Delsarte–Yudin bounds for 82 pure states on ℂP⁷ with the Riesz repulsion 1/r^(3/2)

N = 82 pure states of a system with 8 levels act as classical particles. Unit vectors x and y have the distance r = √(1 − |⟨x,y⟩|²). The energy E sums 1/r^(3/2) over all 3321 pairs, and E₀ is its minimum.

Bounds are rounded outwards (lower ones down, upper ones up). Gaps come from the printed bounds, and shares of the gap are rounded so that they add up.

With t = |⟨x,y⟩|², a pair has f(t) = 1/(1 − t)^(3/4). The zonal polynomials of ℂP⁷ are P₁ = (8t − 1)/7, P₂ = (45t² − 18t + 1)/28, P₃ = (220t³ − 165t² + 30t − 1)/84, P₄ = (1001t⁴ − 1144t³ + 396t² − 44t + 1)/210, … By the addition theorem, each structure factor S_k = 1 + (1/41) Σ_pairs P_k(t) is a sum of squares. For h = Σ c_k P_k,
E = 3362 c₀ − 41 h(1) + Σ_pairs (f − h) + 41 Σ_(k≥1) c_k S_k,
so E₀ ≥ 3362 c₀ − 41 h(1) if h ≤ f and c₁, c₂, … ≥ 0.

Where should h touch f? The uniform moments are ⟨t^j⟩ = 1/8, 1/36, 1/120, … If S₁ to S_m vanished, a particle's 81 partners would have Σ t^j = 82⟨t^j⟩ − 1 = 37/4, 23/18, −19/60, … up to j = m. Rule m, the Gauss or Radau quadrature for these sums, puts w partners at each root t of a polynomial. As f's derivatives are nonnegative, its Hermite interpolant there is an h ≤ f. Each has c_k ≥ 0, and proves E₀ ≥ 41 Σ w f. The last column is the rule's own 1 + Σ w P_(m+1)(t), which no real configuration can make negative. All entries are calculated from the unrounded t and w.
m | polynomial | t (w) | f(t) | lower bound | S_(m+1)
1 | 324t − 37 | 0.114 (81) | 1.095 | 3637.19 | −0.36
2 | t(333t − 46) | 0 (14.04), 0.138 (66.96) | 1.000, 1.118 | 3644.820 | 1.3
At m = 3, 405t² + 846t − 103 has a root outside (0, 1). Rule 2 has S₄ = 1.0, S₅ = 0.93, S₆ = 1.1, S₇ = 0.98, S₈ = 1.0, and nothing negative up to k = 14, so by duality those degrees add nothing.

For an explicit h of degree 2, round the nodes to 0, 0.15, 0.15 (doubled where h is tangent). Calculated unrounded and shown to 6 decimals, f's divided differences are
order 0: 1, 1.129629, 1.129629
order 1: 0.864193, 0.996731
order 2: 0.88359
h = 1 + 0.864193t + 0.88359t(t − 0.15)
= 1 + 0.731654t + 0.88359t²
= 1.116001 + 0.949454 P₁ + 0.54979 P₂.
Here f − h = t(t − 0.15)² f⁽³⁾(ξ)/6 ≥ 0, h(1) = 2.615245 and E₀ ≥ 3644.77.

The best of 287 numerical descents has, numerically, 82 inequivalent sites, with t from 8×10⁻⁵ to 0.242. Its verified energy gives 3644.820 ≤ E₀ ≤ 3645.599. Random positions average 3719.52, so the correlation energy (the amount that the upper bound saves) is 73.92. Relative to the correlation energy, the gap is 11% at degree 1 and 1.1% at 2.

Of the remaining gap of 0.779, Σ (f − h) supplies 80.3% (all shares are uncertified, and from unrounded values). Here the trial's pairs are assigned to the relaxed optimum's nearest shell in t:
r | partners, relaxed | partners, trial | share of gap
0.928 | 67.0 | 63.15 | 56.3%
1.000 | 14.0 | 17.85 | 24.0%
The S_k supply 19.7%. Forbidding P_k at degree 2 adds the last column to the relative gap. A 0 means zero within the solvers' tolerance.
k | c_k | relaxed S_k | trial S_k | share of gap | loss
1 | 0.945 | 0 | 1.5×10⁻⁵ | 0.1% | 438%
2 | 0.536 | 0 | 0.0070 | 19.6% | 10%

No slack term can exceed the gap, so a ground state has every r ≥ 0.49 (by interval bounds on the last f − h; the trial's least is 0.871) and S₁ ≤ 0.779/(41c₁) ≤ 0.021.